Raising a lower bound with many small moment matrices: the out-of-plane π and unpaired electrons of the radical cation of formyl cyanide with its C3–N bond stretched to 2.50 Å

C₂HNO⁺, the radical cation of formyl cyanide (SMILES O=CC#N, with its heavy atoms numbered from the left), with its C3–N bond stretched from 1.13 to 2.50 Å. It lies in the xy plane. Bond lengths in Å: O–C2 1.16; C2–C3 1.47. We keep 5 electrons in 5 localized ROHF/6-31G* orbitals of the doublet, and freeze the other 22. Filled in the mean field: 1 = pz(O), 2 = πz(C2–C3). Half filled: 3 = p(O). Empty: 4 = pz(N), 5 = πz*(O–C2–C3).

Let a_p and b_p remove an up and a down electron from orbital p, and E_pq = a_p†a_q + b_p†b_q. Then H = Σ h_pq E_pq + ½ Σ (pq|rs) (E_pq E_rs − δ_qr E_ps) is defined by these rounded integrals, with h_pq = h_qp and (pq|rs) = (qp|rs) = (rs|pq). Any others are set to zero. That can drop small repulsion integrals, apart from their mean field, which we add to h. With that and the rounding, this H is only a model of the active space. Energies are in millihartree.
h11 = −2729, h22 = −1859, h33 = −2628, h44 = −1016, h55 = −1870, h12 = −99, h14 = −48, h15 = −166, h24 = 98, h25 = 156, h45 = −29
(11|11) = 720, (11|22) = 270, (11|33) = 639, (11|44) = 118, (11|55) = 428, (22|22) = 468, (22|33) = 268, (22|44) = 194, (22|55) = 407, (33|33) = 699, (33|44) = 127, (33|55) = 395, (44|44) = 712, (44|55) = 153, (55|55) = 498
(12|12) = 11, (13|13) = 32, (14|14) = 2, (15|15) = 83, (23|23) = 3, (24|24) = 13, (25|25) = 106, (35|35) = 7, (45|45) = 2
(11|12) = 4, (11|14) = 21, (11|15) = 129, (11|24) = −20, (11|25) = −82, (11|45) = 13, (22|12) = −3, (22|14) = 4, (22|15) = −50, (22|24) = −39, (22|25) = 53, (22|45) = −13, (33|14) = 19, (33|15) = 116, (33|24) = −19, (33|25) = −62, (33|45) = 11, (44|12) = −9, (44|14) = −19, (44|15) = −11, (44|24) = 61, (44|25) = 32, (44|45) = −3, (55|12) = 24, (55|14) = 7, (55|15) = −32, (55|24) = −34, (55|25) = −58, (55|45) = 3
(12|15) = −17, (12|25) = −29, (12|45) = 3, (13|23) = −2, (13|35) = 12, (14|15) = 7, (14|24) = −3, (15|24) = 5, (15|25) = 3, (15|45) = 3, (24|25) = −6, (24|45) = 2, (25|45) = −14

E₀ is the lowest energy of this finite-basis H for 5 electrons with total spin 1/2. ⟨H⟩ is linear in the moments γ_pq = ⟨E_pq⟩ and Γ(pq|rs) = ⟨E_pq E_rs⟩ − δ_qr γ_ps, the spin-free one- and two-electron reduced density matrices (RDMs). As H is real, we can take the state to be real, with γ_pq = γ_qp and Γ(pq|rs) = Γ(rs|pq) = Γ(qp|sr). Minimizing ⟨H⟩ over all values of the moments that meet a chosen set of necessary conditions is a semidefinite program, and gives a lower bound (the variational 2-RDM method, or bootstrap).

Our operators are the excitations E_pq, the triplet excitations M_pq = √6 b_p†a_q, the singlet pairs S_pq = b_q a_p + b_p a_q, the triplet pairs T_pq = √6 a_q a_p, the hole pairs S† and T†, and c_p = √2 a_p and c†. The square roots only clear fractions. Averaging a state over all directions of its spin leaves γ and Γ unchanged, so we always do so, for trial states too. Then γ and Γ determine the averages of our operators' products. Normal ordering gives
⟨M_pq†M_rs⟩ = 3δ_pr γ_qs − Γ(qp|rs) − 2Γ(qs|rp)
⟨S_pq†S_rs⟩ = Γ(pr|qs) + Γ(ps|qr)
For holes, add 2δ_pq w_rs + 2δ_rs w_pq − δ_ps w_rq − δ_rq w_ps to each Γ(pq|rs), where w = δ − γ.

The N-representability conditions that we impose are:
- Sum rules, two for the number of electrons and one for the total spin: Σ γ_pp = 5, Σ_r Γ(pq|rr) = 4γ_pq and Σ Γ(pq|qp) = −4.
- Box bounds: 0 ≤ γ_pp ≤ 2, 0 ≤ Γ(pp|qq) ≤ 4, and any other γ is within ±1 and Γ within ±2.
- ⟨A†A⟩ ≥ 0 for each single operator A above.
- The square O†O has ⟨O†O⟩ ≥ 0 for every real combination O of the operators in a chosen basis, so that their moment matrix ⟨A†B⟩ is positive semidefinite. It has a block for each type of operator, and the constant 1 counts as type E. Complete blocks give the P (S, T), Q (S†, T†) and G (E, M) conditions.

This H is small enough to diagonalize, so we do that first. To make a trial state, we take the main kets of the exact lowest state, and optimize and round their amplitudes. This trial state, which we don't normalize, gives an upper bound. In its kets, pq creates the singlet pair a_p†b_q† + a_q†b_p†, pp creates a_p†b_p†, and a lone p creates a_p†.
ψ = 50|11 33 2⟩ − 43|22 33 1⟩ − 19|15 33 2⟩ + 14|11 33 5⟩ + 8|33 55 1⟩ − 5|25 33 1⟩ − 5|33 55 2⟩ − 3|11 33 4⟩ + 2|24 33 1⟩ + |15 33 4⟩
Its energy is U ≈ −7827.749, and its correlation energy, counted from the determinant of its most occupied natural orbitals, is 46. The orbitals hold 1.51, 1.30, 2.00, 0.00 and 0.18 electrons, each rounded separately. By the gap we mean U minus the lower bound, and by a gain or loss a rise or fall of the lower bound. We also solve with complete blocks beforehand, and use that bound and E₀ to judge our progress and decide when to stop.

We start with these operators in the basis:
Complete blocks: E
The bound is then −7934.1.

Small matrices are cheaper than large ones, so instead of enlarging that basis we now choose small sets of operators of one type, and require each set's own moment matrix to be positive semidefinite. Sets may overlap. A step can start a new set, extend one, or merge two, and its cost is the number of new entries below the diagonal. At each step we look for moves that would rule out the current minimizer, and shortlist them by cheap estimates that use ψ. We try each candidate by solving again, and keep the one that gains most for its cost. Those that we show or work through are picked afterwards: the best of each sort of move, and a random sample of the others. Choices are made before rounding, and ties or very near ties are broken arbitrarily. Gains, losses and computed bounds follow from the rounded gaps, so a very small gain or loss shows as zero. Moments, matrix entries, weights and other diagnostics are each rounded from unrounded values, so they can disagree in the last digits, or show as zero when small. Numbers are computed in floating point unless they are called proved. Proved bounds are rounded outwards, and the windows between them come from the printed numbers, as do percentages. By the minimizer we mean the optimal moments, taken near their analytic centre if they aren't unique.

Steps 1 to 7, showing only what we keep:
step | gap | choice | cost | gain
1 | 106.4 | start {S24, S44} | 1 | 35.1
2 | 71.3 | start {T15†, T25†} | 1 | 9.2
3 | 62.1 | start {M15, M51} | 1 | 8.6
4 | 53.5 | start {S11†, S33†} | 1 | 5.5
5 | 48.0 | start {T15, T25} | 1 | 4.0
6 | 44.0 | start {S11†, S22†} | 1 | 4.6
7 | 39.4 | add S55† to {S11†, S22†} | 2 | 3.6

The dual solution is a certificate: it writes ⟨H⟩ as the bound plus nonnegative terms, such as weighted squares. A term's slack is its value in ψ, so the slacks add up to the gap and show where the bound, or ψ, falls short. In a tight certificate, an operator's square can therefore have a large weight only if the operator nearly annihilates ψ. A certificate's split into squares isn't unique, so squares that we quote in different places can come from different splits.

Step 8. The gap is 35.8. We try 21 candidates, and show 6.
Slack in each block or other part of the certificate, leaving out any that rounds to zero: single operators 0.2, E 23.7, M 3.0, S† 3.8, T 2.0, T† 3.1.
Terms with most slack, taking at most one from each block: the square of E22 + 0.96 E44 + 0.85 E25 − 1.38 + … with weight 127 has 11; the square of S22† + 0.41 S11† + 0.21 S55† with weight 17 has 3.6; the square of T15† + 0.67 T25† with weight 19 has 3.1.
The off-diagonal moments that lower the minimizer's energy most, relative to ψ, are Γ(25|25) = −0.30 (−0.13 in ψ; coefficient 106 in ⟨H⟩, counting every term with this moment), Γ(11|25) = 0.28 (0.21 in ψ; coefficient −164 in ⟨H⟩) and γ15 = −0.276 (−0.306 in ψ; coefficient −332 in ⟨H⟩).
candidate | a violated O | ⟨O†O⟩ | in ψ | cost | gain
merge {S11†, S33†} and {S11†, S22†, S55†} | S33† + 0.9 S22† + 0.2 S55† | −0.58 | 0.21 | 2 | 1.1
add M12 to {M15, M51} | M15 − 0.4 M12 − 0.2 M51 | −0.10 | 0.16 | 2 | 2.4
start {S14, S25, S44} | S44 − 0.6 S14 + 0.6 S25 | −0.29 | 0.005 | 3 | 2.8
start {S22, S44} | S44 + 0.3 S22 | −0.17 | 0.13 | 1 | 1.7
start {S15†, S33†} | S33† + 0.5 S15† | −0.18 | 0.14 | 1 | 1.4
start {T12, T15, T45} | T15 − 0.3 T45 − 0.2 T12 | −0.17 | 0.034 | 3 | 0.6
We start {S22, S44}.

Step 9. The gap is 34.1. We try 21 candidates, and show 5.
The minimizer has Γ(15|15) = −0.21 (−0.10 in ψ; coefficient 83 in ⟨H⟩) and γ55 = 0.14 (0.18 in ψ). For A = M15, B = M12 and C = M51,
⟨A†A⟩ = 3γ55 − 2Γ(11|55) − Γ(15|51) = 0.09
⟨A†B⟩ = 3γ25 − 2Γ(11|25) − Γ(12|51) = 0.21, ⟨B†B⟩ = 3γ22 − 2Γ(11|22) − Γ(12|21) = 0.66
⟨A†C⟩ = −3Γ(15|15) = 0.63, ⟨B†C⟩ = −3Γ(12|15) = −0.31, ⟨C†C⟩ = 3γ11 − 2Γ(11|55) − Γ(15|51) = 4.56
So O = A − 0.3B − 0.2C has ⟨O†O⟩ = −0.083, against 0.12 in ψ.
candidate | a violated O | ⟨O†O⟩ | in ψ | cost | gain
merge {S11†, S33†} and {S11†, S22†, S55†} | S33† + 0.9 S22† + 0.2 S55† | −0.62 | 0.21 | 2 | 1.1
add M12 to {M15, M51} | M15 − 0.3 M12 − 0.2 M51 | −0.083 | 0.12 | 2 | 2.3
add S14 to {S22, S44} | S44 − 0.6 S14 | −0.14 | 0.001 | 2 | 1.5
add T12 to {T15, T25} | T15 − 0.2 T12 | −0.14 | 0.032 | 2 | 0.6
start {S15†, S33†} | S33† + 0.5 S15† | −0.18 | 0.14 | 1 | 1.5
We start {S15†, S33†}.

Step 10. The gap is 32.6. We try 21 candidates, and show 6.
candidate | a violated O | ⟨O†O⟩ | in ψ | cost | gain
merge {S11†, S33†} and {S11†, S22†, S55†} | S33† + 0.9 S22† + 0.2 S55† | −0.61 | 0.21 | 2 | 1.1
add M12 to {M15, M51} | M15 − 0.4 M12 − 0.2 M51 | −0.10 | 0.16 | 2 | 2.3
add S12† to {S11†, S33†} | S33† − 0.7 S12† | −0.26 | 0.063 | 2 | 0.7
add S25† to {S11†, S22†, S55†} | S11† − 0.9 S22† − 0.6 S25† | −0.29 | 0.030 | 3 | 2.4
start {M14, M44} | M14 + 0.5 M44 | −0.17 | 0.006 | 1 | 0.6
start {S14, S44} | S44 − 0.6 S14 | −0.14 | 0.001 | 1 | 1.3
We start {S14, S44}.

Step 11. The gap is 31.3. We try 19 candidates, and show 6.
The minimizer has Γ(33|33) = 1.54 (2.00 in ψ) and Γ(23|23) = −0.13 (0.00 in ψ; coefficient 3 in ⟨H⟩). For A = S22†, B = S33† and C = S15†,
⟨A†A⟩ = 4 − 4γ22 + 2Γ(22|22) = 0.08
⟨A†B⟩ = 2Γ(23|23) = −0.26, ⟨B†B⟩ = 4 − 4γ33 + 2Γ(33|33) = 0.01
⟨A†C⟩ = 2Γ(12|52) = 0.21, ⟨B†C⟩ = 2Γ(13|53) = −0.06, ⟨C†C⟩ = 2 − γ11 − γ55 + Γ(11|55) + Γ(15|51) = 0.46
So O = A + B − 0.2C has ⟨O†O⟩ = −0.47, against 0.14 in ψ.
candidate | a violated O | ⟨O†O⟩ | in ψ | cost | gain
merge {S11†, S33†} and {S11†, S22†, S55†} | S33† + 0.9 S22† + 0.2 S55† | −0.59 | 0.21 | 2 | 1.1
merge {S11†, S22†, S55†} and {S15†, S33†} | S22† + S33† − 0.2 S15† | −0.47 | 0.14 | 6 | 3.8
add M12 to {M15, M51} | M15 − 0.3 M12 − 0.2 M51 | −0.077 | 0.12 | 2 | 2.3
add S55† to {S11†, S33†} | S33† + 0.8 S11† + 0.2 S55† | −0.12 | 0.085 | 2 | 0.7
add S25† to {S11†, S22†, S55†} | S11† − S22† − 0.7 S25† | −0.40 | 0.039 | 3 | 3.2
start {T12, T15} | T15 − 0.2 T12 | −0.12 | 0.032 | 1 | 0.8
We add M12 to {M15, M51}.

Step 12. The gap is 29.01. We try 18 candidates, and show 7.
candidate | a violated O | ⟨O†O⟩ | in ψ | cost | gain
merge {S11†, S33†} and {S11†, S22†, S55†} | S33† + 0.9 S22† + 0.2 S55† | −0.64 | 0.21 | 2 | 1.06
add S15† to {S11†, S22†, S55†} | S22† − 0.6 S15† + 0.2 S55† | −0.28 | 0.010 | 3 | 3.57
start {M11, M12, M21} | M11 + 0.9 M21 + 0.4 M12 | −0.70 | 0.51 | 3 | 1.21
start {M11, M21, M22} | M11 + 0.9 M21 + 0.2 M22 | −0.52 | 0.43 | 3 | 1.07
start {S11†, S12†} | S11† − 0.7 S12† | −0.24 | 0.061 | 1 | 1.21
start {S12†, S33†} | S33† − 0.7 S12† | −0.35 | 0.063 | 1 | 0.34
start {S13†, S23†} | S13† + S23† | −0.37 | 0 | 1 | 0.68
We start {S11†, S12†}.

Step 13. The gap is 27.80. We try 19 candidates, and show 7.
candidate | a violated O | ⟨O†O⟩ | in ψ | cost | gain
merge {S11†, S22†, S55†} and {S15†, S33†} | S22† + S33† − 0.3 S15† | −0.48 | 0.12 | 6 | 4.30
add S55† to {S11†, S33†} | S33† + 0.6 S11† + 0.2 S55† | −0.10 | 0.094 | 2 | 0.71
add S15† to {S11†, S22†, S55†} | S22† − 0.6 S15† + 0.2 S55† | −0.29 | 0.010 | 3 | 3.14
add S25† to {S11†, S22†, S55†} | S22† + 0.5 S25† + 0.2 S55† | −0.16 | 0.051 | 3 | 1.98
add S12† to {S15†, S33†} | S33† − 0.7 S12† | −0.30 | 0.063 | 2 | 0.34
start {S12†, S33†} | S33† − 0.7 S12† | −0.30 | 0.063 | 1 | 0.31
start {S22†, S33†} | S33† + 0.8 S22† | −0.34 | 0.13 | 1 | 0.25
We add S15† to {S11†, S22†, S55†}.

Step 14. The gap is 24.66. We try 18 candidates, and show 6.
Slack by part: single operators 0.2, E 15.2, M 2.2, S 0.2, S† 1.7, T 2.5, T† 2.7.
Terms with most slack: the square of E22 + 0.92 E25 + 0.87 E44 − 1 + … with weight 90 has 7; the square of T15† + 0.7 T25† with weight 17 has 2.7.
Off the diagonal, the energy is lowered most by γ15 = −0.24 (−0.31 in ψ; coefficient −332 in ⟨H⟩), Γ(25|25) = −0.33 (−0.13 in ψ; coefficient 106 in ⟨H⟩) and γ24 = −0.12 (−0.07 in ψ; coefficient 196 in ⟨H⟩).
The minimizer has Γ(11|22) = 2.28 (1.77 in ψ), Γ(22|22) = 0.93 (0.71 in ψ), γ22 = 1.42, Γ(12|21) = −1.09 and Γ(12|22) = 0.44. For O = M12 + 0.8 M22,
⟨O†O⟩ = [3γ22 − 2Γ(11|22) − Γ(12|21)] + 0.64[3γ22 − 3Γ(22|22)] − 4.8Γ(12|22) = 0.79 + 0.94 − 2.11 = −0.38, against 0.36 in ψ.
candidate | a violated O | ⟨O†O⟩ | in ψ | cost | gain
merge {S11†, S12†} and {S11†, S15†, S22†, S55†} | S22† − 0.9 S12† − 0.5 S15† + 0.2 S55† | −0.35 | 0.19 | 3 | 1.51
add M21 to {M12, M15, M51} | M15 + 0.3 M21 − 0.1 M51 | −0.063 | 0.20 | 3 | 1.67
add M22 to {M12, M15, M51} | M12 + 0.8 M22 | −0.38 | 0.36 | 3 | 2.97
add S25† to {S11†, S15†, S22†, S55†} | S11† − 0.7 S25† − 0.6 S22† | −0.23 | 0.072 | 4 | 0.79
start {M12, M22} | M12 + 0.8 M22 | −0.38 | 0.36 | 1 | 0.82
start {S13†, S23†} | S13† + S23† | −0.25 | 0 | 1 | 0.11
We add M22 to {M12, M15, M51}.

Step 15. The gap is 21.69. We try 18 candidates, and show 8.
candidate | a violated O | ⟨O†O⟩ | in ψ | cost | gain
merge {S11†, S33†} and {S15†, S33†} | S33† + 0.5 S11† + 0.3 S15† | −0.039 | 0.037 | 1 | 0.55
add S12† to {S11†, S33†} | S33† − 0.9 S12† | −0.50 | 0.10 | 2 | 0.38
add S12† to {S15†, S33†} | S33† − 0.9 S12† | −0.50 | 0.10 | 2 | 0.29
add S33† to {S11†, S12†} | S33† − 0.9 S12† | −0.50 | 0.10 | 2 | 0.38
add S33† to {S11†, S15†, S22†, S55†} | S33† + 0.8 S22† + 0.2 S55† | −0.50 | 0.18 | 4 | 1.35
start {M14, M15} | M14 + 0.8 M15 | −0.18 | 0.037 | 1 | 0.36
start {S13†, S35†} | S13† + 0.3 S35† | −0.038 | 0 | 1 | 0.59
start {T12, T15} | T15 − 0.2 T12 | −0.068 | 0.032 | 1 | 0.29
We start {S13†, S35†}.

Step 16. The gap is 21.10. We try 19 candidates, and show 7.
candidate | a violated O | ⟨O†O⟩ | in ψ | cost | gain
merge {S11†, S33†} and {S15†, S33†} | S33† + 0.5 S11† + 0.3 S15† | −0.045 | 0.037 | 1 | 0.64
merge {S11†, S33†} and {S11†, S15†, S22†, S55†} | S33† + 0.8 S22† + 0.3 S55† − 0.2 S15† | −0.56 | 0.18 | 3 | 1.49
add S33† to {S11†, S12†} | S33† − 0.9 S12† | −0.46 | 0.10 | 2 | 0.40
add S33† to {S11†, S15†, S22†, S55†} | S33† + 0.8 S22† + 0.2 S55† | −0.49 | 0.18 | 4 | 1.49
add T12 to {T15, T25} | T15 − 0.2 T12 | −0.091 | 0.032 | 2 | 0.81
start {M14, M15, M55} | M15 + M55 + 0.8 M14 | −0.59 | 0.44 | 3 | 0.86
start {T12, T15} | T15 − 0.2 T12 | −0.091 | 0.032 | 1 | 0.78
We start {T12, T15}.

Step 17. The gap is 20.32. We try 18 candidates, and show 6.
The minimizer has Γ(33|33) = 1.37 (2.00 in ψ), Γ(23|23) = −0.17 (0.00 in ψ; coefficient 3 in ⟨H⟩), γ22 = 1.42, γ33 = 1.68 and Γ(22|22) = 0.96. For O = S33† + 0.7 S22†,
⟨O†O⟩ = [4 − 4γ33 + 2Γ(33|33)] + 0.49[4 − 4γ22 + 2Γ(22|22)] + 2.8Γ(23|23) = 0.02 + 0.12 − 0.48 = −0.34, against 0.10 in ψ.
candidate | a violated O | ⟨O†O⟩ | in ψ | cost | gain
merge {S24, S44} and {S14, S44} | S24 − 0.6 S14 | −0.024 | 0.0013 | 1 | 0.73
merge {S11†, S33†} and {S11†, S15†, S22†, S55†} | S33† + 0.8 S22† + 0.3 S55† − 0.2 S15† | −0.73 | 0.18 | 3 | 1.57
add S12† to {S11†, S33†} | S12† − S33† | −0.76 | 0.13 | 2 | 0.39
add S55† to {S11†, S33†} | S33† + 0.1 S55† | −0.055 | 0.033 | 2 | 0.87
start {M14, M15} | M14 + 0.8 M15 | −0.22 | 0.037 | 1 | 0.48
start {S22†, S33†} | S33† + 0.7 S22† | −0.34 | 0.10 | 1 | 0.20
We merge {S24, S44} and {S14, S44}.

Step 18. The gap is 19.59. We try 18 candidates, and show 7.
The minimizer has Γ(12|21) = −1.16 (−0.83 in ψ; coefficient 11 in ⟨H⟩) and γ11 = 1.67 (1.51 in ψ). For A = S12† and B = S25†,
⟨A†A⟩ = 2 − γ11 − γ22 + Γ(11|22) + Γ(12|21) = 0.02
⟨A†B⟩ = −γ15 + Γ(12|25) + Γ(15|22) = 0.21, ⟨B†B⟩ = 2 − γ22 − γ55 + Γ(22|55) + Γ(25|52) = 0.48
So O = A − 0.4B has ⟨O†O⟩ = −0.071, against 0.019 in ψ.
candidate | a violated O | ⟨O†O⟩ | in ψ | cost | gain
merge {S11†, S33†} and {S15†, S33†} | S33† + 0.5 S11† + 0.3 S15† | −0.047 | 0.037 | 1 | 0.64
merge {S11†, S33†} and {S11†, S15†, S22†, S55†} | S33† + 0.9 S22† + 0.3 S55† − 0.2 S15† | −0.78 | 0.19 | 3 | 1.56
add S12† to {S11†, S33†} | S12† − S33† | −0.75 | 0.13 | 2 | 0.36
add S55† to {S11†, S33†} | S33† + 0.1 S55† | −0.051 | 0.033 | 2 | 0.84
add S33† to {S11†, S15†, S22†, S55†} | S33† + 0.8 S22† + 0.3 S55† | −0.65 | 0.31 | 4 | 1.56
start {M14, M15} | M14 + 0.8 M15 | −0.21 | 0.037 | 1 | 0.43
start {S12†, S25†} | S12† − 0.4 S25† | −0.071 | 0.019 | 1 | 0.34
We merge {S11†, S33†} and {S15†, S33†}.

Step 19. The gap is 18.95. We try 18 candidates, and show 6.
The minimizer has Γ(12|21) = −1.16 (−0.83 in ψ; coefficient 11 in ⟨H⟩) and γ11 = 1.67 (1.51 in ψ). For A = S12† and B = S25†,
⟨A†A⟩ = 2 − γ11 − γ22 + Γ(11|22) + Γ(12|21) = 0.023
⟨A†B⟩ = −γ15 + Γ(12|25) + Γ(15|22) = 0.21, ⟨B†B⟩ = 2 − γ22 − γ55 + Γ(22|55) + Γ(25|52) = 0.48
So O = A − 0.4B has ⟨O†O⟩ = −0.068, against 0.019 in ψ.
candidate | a violated O | ⟨O†O⟩ | in ψ | cost | gain
merge {S11†, S15†, S22†, S55†} and {S11†, S15†, S33†} | S33† + 0.7 S22† | −0.35 | 0.10 | 2 | 0.92
add S33† to {S11†, S15†, S22†, S55†} | S33† + 0.7 S22† | −0.35 | 0.10 | 4 | 0.92
add S12† to {S11†, S15†, S33†} | S12† − S33† | −0.77 | 0.13 | 3 | 0.49
start {S12†, S25†} | S12† − 0.4 S25† | −0.068 | 0.019 | 1 | 0.28
start {S12†, S33†} | S12† − S33† | −0.77 | 0.13 | 1 | 0.34
start {S33†, S55†} | S33† + 0.1 S55† | −0.056 | 0.033 | 1 | 0.45
We merge {S11†, S15†, S22†, S55†} and {S11†, S15†, S33†}.

Step 20. The gap is 18.03. We try 18 candidates, and show 7.
Terms with most slack: the square of E25 + 0.68 E22 + 0.61 E44 − 0.5 + … with weight 105 has 4.3; the square of T25 − 0.96 T15 with weight 14 has 1.7.
candidate | a violated O | ⟨O†O⟩ | in ψ | cost | gain
merge {S11†, S12†} and {S11†, S15†, S22†, S33†, S55†} | S12† − S33† + 0.1 S15† − 0.1 S22† + 0.03 S55† | −0.66 | 0.10 | 4 | 0.77
add M25 to {M12, M15, M22, M51} | M12 + M22 − 0.8 M25 + 0.2 M51 | −0.27 | 0.59 | 4 | 0.44
add S12 to {S22, S44} | S44 − 0.2 S12 | −0.071 | 0.038 | 2 | 0.62
add S25† to {S11†, S12†} | S12† − 0.4 S25† | −0.072 | 0.019 | 2 | 0.34
start {M14, M15} | M14 + 0.8 M15 | −0.23 | 0.037 | 1 | 0.45
start {S12, S44} | S44 − 0.2 S12 | −0.071 | 0.038 | 1 | 0.44
start {T13†, T23†} | T13† + 0.6 T23† | −0.20 | 0 | 1 | 0.75
We start {T13†, T23†}.

Step 21. The gap is 17.28. We try 19 candidates, and show 7.
Slack by part: single operators 0.1, E 9.3, M 1.6, S 0.2, S† 1.8, T 2.9, T† 1.4.
candidate | a violated O | ⟨O†O⟩ | in ψ | cost | gain
merge {S11†, S12†} and {S11†, S15†, S22†, S33†, S55†} | S12† − 0.9 S33† + 0.2 S15† − 0.2 S22† + 0.01 S55† | −0.67 | 0.087 | 4 | 1.03
add M14 to {M12, M15, M22, M51} | M14 + 0.8 M15 | −0.24 | 0.037 | 4 | 0.53
add S12 to {S22, S44} | S44 − 0.2 S12 | −0.072 | 0.038 | 2 | 0.63
start {M14, M42} | M14 + 0.1 M42 | −0.045 | 0.042 | 1 | 0.27
start {S12, S44} | S44 − 0.2 S12 | −0.072 | 0.038 | 1 | 0.42
start {S12†, S33†} | S12† − S33† | −0.66 | 0.13 | 1 | 0.57
start {T24, T25} | T24 − 0.8 T25 | −0.15 | 0.14 | 1 | 0.35
We start {S12†, S33†}.

Steps 22 to 28, showing only what we keep:
step | gap | choice | cost | gain
22 | 16.71 | start {M14, M15} | 1 | 0.45
23 | 16.26 | start {S12, S44} | 1 | 0.36
24 | 15.90 | start {T24, T25} | 1 | 0.26
25 | 15.64 | start {S12†, S22†, S25†} | 3 | 0.62
26 | 15.02 | start {S23, S34} | 1 | 0.28
27 | 14.74 | add T12† to {T15†, T25†} | 2 | 0.44
28 | 14.30 | merge {S22, S44} and {S12, S44} | 1 | 0.22

We stop here to keep the program small. We end with 15 sets and 37 entries, for which the bound is −7841.83 and the gap is 14.08:
set | loss if removed
M12, M15, M22, M51 | 10.91
M14, M15 | 0.15
S14, S24, S44 | 32.7
S23, S34 | 0.30
S12, S22, S44 | 3.18
S11†, S12† | 0.01
S13†, S35† | 1.33
S11†, S15†, S22†, S33†, S55† | 19.5
S12†, S33† | 0.15
S12†, S22†, S25† | 1.16
T15, T25 | 3.82
T12, T15 | 1.22
T24, T25 | 0.29
T13†, T23† | 1.10
T12†, T15†, T25† | 2.52
Merging all the sets of each type would take 83 entries and leave a gap of 13.55.

Completing every block, which gives all of P, Q and G, would leave a gap of 6.16. Adding the T1 and T2 conditions as well, ⟨O†O + OO†⟩ ≥ 0 for every cubic O, would leave 0.768.

The sum-of-squares certificate for the conditions that we chose, rounded to rational numbers and verified in exact arithmetic, proves E₀ ≥ −7841.83. These are some of its main squares:
weight | operator | slack
181 | E22 − 0.79 E15 + 0.73 E44 − 1.5 + … | 2.3
77 | E25 + 0.85 E15 − 0.55 E55 + 0.76 + … | 3.0
50 | M15 − 0.39 M12 − 0.21 M22 − 0.13 M51 | 1.8
24 | E44 − 0.6 E55 − 0.56 E11 + 0.97 + … | 0.4
23 | S22† − 0.56 S15† + 0.29 S55† + 0.17 S11† | 1.0
5.8 | T15† − 0.86 T12† + 0.57 T25† | 0.5
To see why E25 and E15 go together, note that E25|11 33 5⟩ = 0.5 E15|15 33 2⟩. These kets have amplitudes 14 and −19 in ψ, so they cancel in E25 + 0.37 E15. Its square averages to 0.054 in ψ, against 0.083 for E25 alone.
The operator M12 + 0.8 M22 puts an electron into the combination of orbitals φ1 + 0.8φ2 (where φ_p is orbital p), which already holds 1.89 electrons. So its square averages to only 0.36 in ψ, against 1.2 for M12 alone.
The operator T15† + 0.8 T25† puts an electron into the combination of orbitals φ1 + 0.8φ2, which already holds 1.89 electrons. So its square averages to only 0.17 in ψ, against 1.1 for T15† alone.

With the trial state, we have proved −7841.83 ≤ E₀ ≤ −7827.74, a window of 14.09, or 31% of ψ's correlation energy. Our earlier diagonalization gave E₀ ≈ −7828.38, so the lower bound is off by 13.45 and the upper by 0.64.